Error bounds on the occupation of 7bu in diphosphane

Diphosphane, H₄P₂, has the SMILES PP, whose order numbers its heavy atoms. The conformer taken has these (x, y, z) in Å and their images under x → −x and (y, z) → (−y, −z): P1 (0, −0.06, −1.09), H on P1 (−1.03, 0.91, −1.25). Ĥ is the Coulomb Hamiltonian of 10 electrons (24 more are frozen) in 9 orbitals: 2au² 2bg² 6ag² 6bu² 7ag² of Hartree–Fock (RHF) in cc-pVDZ, and the span of their 4 most occupied MP2 natural virtuals. Its rounded integrals define a finite-basis problem, not the continuum one. Energies are in mEh, with totals counted from E(RHF) = −683.792 Eh. The Fock levels are 2au −554 (53% on H), 2bg −495 (64% on H), 6ag −462, 6bu −449, 7ag −337, 7bu 254, 3au 270 (47% on H), 3bg 289 and 8ag 412. Percentages are uncertified weights of orbitals on atoms (all H together) and, below, of vectors in excitations i → a of the RHF determinant (only the largest are listed).

ψ is the lowest of 1368 ¹Ag states (in C₂h), and A is the occupation of 7bu, the number of electrons in that orbital. Operators are projected on these states. Enclose ⟨A⟩ in ψ from the means E, a and standard deviations σ, Δ of Ĥ, A in trial states φ: the normalized Møller–Plesset wavefunctions through a given order. A sharp floor under the second level may be used. Bounds are rounded outwards. Widths are taken from the printed bounds; other table entries, intermediate steps and diagnostics use unrounded values.

As an exception, ratios quoted in the text come from the printed numbers. Bounds on sin θ are rounded up, and the worst-case cos θ down.

The one-electron matrix of A has the rounded eigenvalues 0 (×8), 1. Filling the unrounded ones from either end with 5 pairs gives A₋ = 0 ≤ A ≤ A₊ = 2. The determinant is an eigenstate of A, with Δ = 0, and its σ² = 228² is 8.0% 2au 2bg → 3au 3bg, 6.2% 6ag 6bu → 7bu 8ag and 6.0% 7ag² → 7bu². The second ¹Ag level (75% 6bu → 7bu), rounded down, is β = 379. A verified Cholesky factorization of Ĥ − β plus a rank-one term proves that only ψ lies below it (this step needs the whole matrix, and is not timed below).

Write ψ = φ cos θ + χ sin θ, with χ ⊥ φ. Any admixture of levels above β adds to the spread of φ's energy, so (Temple, Eckart) tan θ ≤ σ/(β − E), which for order 1 is 78.18/(379 + 44.0): at worst, sin θ = 0.1818 and cos θ = 0.9833. If B ⪰ 0 has mean b in φ, Cauchy–Schwarz gives ⟨B⟩ ≥ ⟨ψ|B|φ⟩²/b ≥ (b cos θ − Δ sin θ)²/b for a positive bracket (Weinhold). Here a = 0.015 and Δ = 0.1544. For B = A the bracket is 0.015×0.9833 − 0.1544×0.1818 = −0.013, which adds nothing to A₋. For B = 2 − A the bracket is 1.985×0.9833 − 0.1544×0.1818 = 1.924, so ⟨A⟩ ≤ 2 − 1.924²/1.985 ≈ 0.14.

The same steps for each trial state, with the milliseconds taken to find it, give:
φ | dimension | ms | E | σ | a | Δ | sin θ ≤ | lower | upper
RHF | 1 | <0.1 | 0.0 | 228 | 0.000 | 0 | 0.516 | A₋ | 0.54
order 1 | 66 | 1 | −44.0 | 78.2 | 0.015 | 0.154 | 0.182 | A₋ | 0.14
order 2 | 717 | 2 | −49.4 | 33.5 | 0.024 | 0.200 | 0.0780 | 0.003 | 0.068
order 3 | 1322 | 3 | −50.3 | 15.3 | 0.029 | 0.218 | 0.0357 | 0.015 | 0.047
order 4 | 1368 | 4 | −50.5 | 7.11 | 0.031 | 0.225 | 0.0166 | 0.023 | 0.039
order 6 | 1368 | 5 | −50.5 | 1.51 | 0.0320 | 0.230 | 0.00352 | 0.0303 | 0.0337
order 8 | 1368 | 7 | −50.5 | 0.307 | 0.03219 | 0.231 | 0.000714 | 0.03186 | 0.03253

The width at order 8 is 2.1% of 0.0322, the distance from RHF's 0 to the uncertified true 0.0322.

Diagonalization (uncertified) gives E₀ = −50.53 and ⟨A⟩ = 0.032237, and locates the slack. For some of the trial states, the table compares the bound on sin θ that an exact E₀ would allow with the true value, and then shows what the error χ is made of and how much it changes ⟨A⟩:
φ | E − E₀ | Eckart's √((E − E₀)/(β − E₀)) | true sin θ | χ | cosine of χ and (A − a)φ | linear term, sin 2θ ⟨χ, Aφ⟩ | ⟨A⟩ − a
order 1 | 6.5 | 0.13 | 0.089 | 70% doubles | 0.47 | 0.013 | 0.018
order 2 | 1.2 | 0.052 | 0.038 | 54% doubles | 0.45 | 0.0069 | 0.0079
order 3 | 0.23 | 0.023 | 0.017 | 45% doubles | 0.43 | 0.0032 | 0.0034
order 4 | 0.046 | 0.011 | 0.0075 | 39% doubles | 0.42 | 0.0014 | 0.0015
order 6 | 0.0019 | 0.0022 | 0.0015 | 35% doubles | 0.37 | 0.00025 | 0.00026

At order 2, the bound on sin θ is 2.1 times the truth: it allows for an error only 430 above E₀, while the root-mean-square excitation is 874.

With order 8's sin θ ≤ 0.000714, other observables are bounded too:
observable | range | RHF | a | Δ | lower | upper
number of promoted electrons, the total occupation of the orbitals that RHF leaves empty | [0, 8] | 0 | 0.1026 | 0.447 | 0.1019 | 0.1033
spatial extent, Σr² over the 10 active electrons, about the centre of nuclear charge (in a₀²) | [87.2, 138.7] | 116.7 | 116.537 | 8.29 | 116.525 | 116.550

Varying P1–P2 (moving its two sides rigidly), with new orbitals, order 8 gives:
P1–P2 | β − E | σ | sin θ ≤ | range | a | Δ | lower | upper
1.90 Å | 467 | 0.244 | 0.000524 | [0, 2] | 0.02684 | 0.204 | 0.02663 | 0.02706
2.18 Å | 430 | 0.307 | 0.000714 | [0, 2] | 0.03219 | 0.231 | 0.03186 | 0.03253
2.60 Å | 294 | 0.630 | 0.00215 | [0, 2] | 0.0648 | 0.343 | 0.0633 | 0.0663
2.90 Å | 223 | 1.02 | 0.00459 | [0, 2] | 0.1241 | 0.475 | 0.1198 | 0.1286
3.50 Å | 151 | 1.87 | 0.0124 | [0, 2] | 0.358 | 0.761 | 0.339 | 0.378

So ⟨A⟩ rises at each step from 1.90 Å to 3.50 Å.